Nucleation of superconductivity in a film in a reversing magnetic field

The linearized Ginzburg–Landau operator H = −∂²/∂x² + (−i∂/∂y − A(x))² acts in the continuum strip, with ∂ψ/∂x = ½ψ at x = 0 and ∂ψ/∂x = 0 at x = 2. The field B = A′ is 2 for 0 < x < 1 and −0.5 for 1 < x < 2, and A(0) = 0. Enclose E, the bottom of the spectrum.

Bounds are rounded outwards (lower ones down, upper ones up), and the least values of G and the parabolas' minima are rounded down. Gaps come from the printed numbers.

Here A = 2x and −½x + 2.5 in turn. For ψ = e^(iky)f(x), the potential for f is (A − k)², with lowest level E(k).

From above, take f = 7 + 6x − x² on 0 < x < 2.
x | ∫f² | ∫f′² | ∫Af² | ∫A²f²
0 to 1 | 1433/15 | 76/3 | 1673/15 | 16748/105
1 to 2 | 2813/15 | 28/3 | 19487/60 | 237847/420
The best k is ⟨A⟩ ≈ 1.5414, with energy 0.1225 + 2.5641 − 2.3759 + 0.0866 (the last from the boundary), so E ≤ 0.398.

At k = 1.6, for any continuous F, expanding ∫(f′ + Ff)² ≥ 0 bounds E(k) by the least of G = F′ − F² + (A − 1.6)².
x | F | G | least
0 to 0.25 | −0.5 − 0.52x | 1.79 − 6.92x + 3.7296x² | 0.293
0.25 to 0.5 | −0.7 + 0.28x | 2.35 − 6.008x + 3.9216x² | 0.326
0.5 to 0.75 | −0.8 + 0.48x | 2.4 − 5.632x + 3.7696x² | 0.296
0.75 to 1 | −0.8 + 0.48x | 2.4 − 5.632x + 3.7696x² | 0.296
1 to 1.25 | −0.6 + 0.28x | 0.73 − 0.564x + 0.1716x² | 0.293
1.25 to 1.5 | −0.65 + 0.32x | 0.7075 − 0.484x + 0.1476x² | 0.313
1.5 to 1.75 | −0.65 + 0.32x | 0.7075 − 0.484x + 0.1476x² | 0.310
1.75 to 2 | −0.65 + 0.32x | 0.7075 − 0.484x + 0.1476x² | 0.312
The boundary terms have the right sign, as F(0) = −0.5 ≥ −0.5 and F(2) = −0.01 ≤ 0, so E(1.6) ≥ 0.293, against an uncertified estimate of 0.391.

A ranges from 0 to 2, and beyond those k the potential only rises. In between, E(k) − k² is a minimum of functions linear in k, so it's concave and lies above its chords. Fine step potentials bound E(k) at each node:
k | E(k) ≥ | parabola below E back to the last node (rounded) | its minimum
0 | 2.248 | – | –
1.4 | 0.412 | k² − 2.7114k + 2.2480 | 0.410 at 1.36
1.6 | 0.390 | k² − 3.1100k + 2.8060 | 0.387 at 1.56
2 | 0.557 | k² − 3.1825k + 2.9220 | 0.390 at 1.6
The weakest stretch, 1.4 to 1.6, gives E ≥ 0.387.

Finite elements at k = 1.564 give E ≤ 0.389647. Adding nodes where the bound is weakest, with each E(k) bounded to five places:
nodes | weakest k | lower | gap/max abs(B) | seconds
2 | 1.42 | 0.22 | 0.085 | 0.05
4 | 1.55 | 0.38867 | 4.9e-4 | 0.08
6 | 1.56 | 0.389580 | 3.4e-5 | 0.1
With 6 nodes, the parabolas stay above the unrounded upper bound outside [1.55, 1.6], so any minimizing k lies there.

At k = 1.564, ⟨x⟩ ≈ 1.23, ⟨(A − k)²⟩ ≈ 0.171 and E″ ≈ 1.7, and the regions hold 0.3190 and 0.6810 of the state (uncertified).